Delsarte–Yudin bounds for 38 particles on the sphere S⁵ with the flat-topped repulsion exp(−(r/1.2)³)

N = 38 classical particles lie on the unit sphere in ℝ⁶, and r is the chord between two. The energy E sums exp(−(r/1.2)³) over all 703 pairs, and E₀ is its minimum. Particles may coincide.

Bounds are rounded outwards (lower ones down, upper ones up). Gaps and the slack on the trial come from the printed bounds, and shares of the slack are rounded so that they add up.

Write exp(−(r/1.2)³) as f(t), with t = x·y = 1 − r²/2. The zonal polynomials of S⁵ are P₁ = t, P₂ = (6t² − 1)/5, P₃ = (8t³ − 3t)/5, P₄ = (80t⁴ − 48t² + 3)/35, P₅ = (24t⁵ − 20t³ + 3t)/7, … By the addition theorem, each structure factor S_k = 1 + (1/19) Σ_pairs P_k(t) is a sum of squares. For h = Σ c_k P_k,
E = 722 c₀ − 19 h(1) + Σ_pairs (f − h) + 19 Σ_(k≥1) c_k S_k,
so E₀ ≥ 722 c₀ − 19 h(1) if h ≤ f and c₁, c₂, … ≥ 0. Numerically f = 0.265 + 0.515 P₁ + 0.326 P₂ + 0.0310 P₃ − 0.0687 P₄ − 0.0442 P₅ − 0.0137 P₆ + … The negative P₄ term rules out h = f.

Linear programs find h, and interval arithmetic proves h ≤ f. The dual optimum (uncertified) gives a particle w partners at each contact point t, and its first negative S_k shows the least degree worth trying next.
degree | t (w) with w ≥ 0.01 | f(t) | lower bound | next S_k ≤ −0.002 (k ≤ 14) | seconds
1 | −0.027 (37) | 0.182 | 127.9 | S₂ = −6.4 | 0.03
2 | −1 (3.9), 0.051 (31.8), 1 (1.3) | 0.01, 0.22, 1 | 158.562 | S₃ = −2.6 | 0.01
3 | −1 (3.2), 0 (31.7), 1 (2.2) | 0.01, 0.195, 1 | 158.836 | – | 0.03

The best of 300 descents puts the particles on 12 sites, to within r = 0.02: 2 sites holding 4 and 10 sites holding 3. Pairs of sites lie at t = −0.998 (×2), −0.997 (×4), −0.054 (×1), −0.024 (×16), −0.003 (×2), 0.001 (×24), 0.026 (×16), 0.059 (×1). Its S_k start 0.0022, 0.044, 0.12, 9.0, 0.089, 4.8. Its verified energy gives 158.836 ≤ E₀ ≤ 159.158. Random positions average 186.35, so the correlation energy (the amount that the upper bound saves) is 27.19. Relative to the correlation energy, the gap is 115% at degree 1, 2.2% at 2 and 1.2% at 3.

A short certificate is exactly
h = 0.246308 + 0.48428 P₁ + 0.25857 P₂ + 0.01084 P₃,
with h ≤ f proved on 26 subintervals. It has h(1) = 0.999998 against f(1) = 1, so E₀ ≥ 158.834. Its slack on the trial is 0.324. From unrounded values, the S_k supply 80.4% of that, including S₁ (6.1%), S₂ (66.9%) and S₃ (7.4%). The table shares out the rest, assigning the trial's pairs to the nearest local minimum of f − h.
t | P₁, P₂, P₃ | f | h | pairs | share of slack
−1 | −1, 1, −1 | 0.009758 | 0.009758 | 60 | 5.0%
−2×10⁻⁵ | −2×10⁻⁵, −0.2, 1×10⁻⁵ | 0.194588 | 0.194584 | 601 | 14.6%
1 | 1, 1, 1 | 1.000000 | 0.999998 | 42 | under 0.1%

The same h gives E₀ ≥ 0.123154N² − 0.499999N for every N.
N | lower | trial's sites × occupancy | upper
36 | 141.607 | 1×4 + 10×3 + 1×2 | 141.807
37 | 150.097 | 2×4 + 9×3 + 1×2 | 150.477
38 | 158.834 | 2×4 + 10×3 | 159.158
39 | 167.817 | 3×4 + 9×3 | 168.217
40 | 177.046 | 4×4 + 8×3 | 177.467

Must particles come close? If all pairs have r ≥ r₀, h ≤ f is only needed there, and degree 14 gives E ≥ 158.899 for r₀ = 0.05, E ≥ 159.077 for r₀ = 0.1 and E ≥ 159.720 for r₀ = 0.2. The last exceeds the upper bound, so every ground state has a pair with r < 0.2.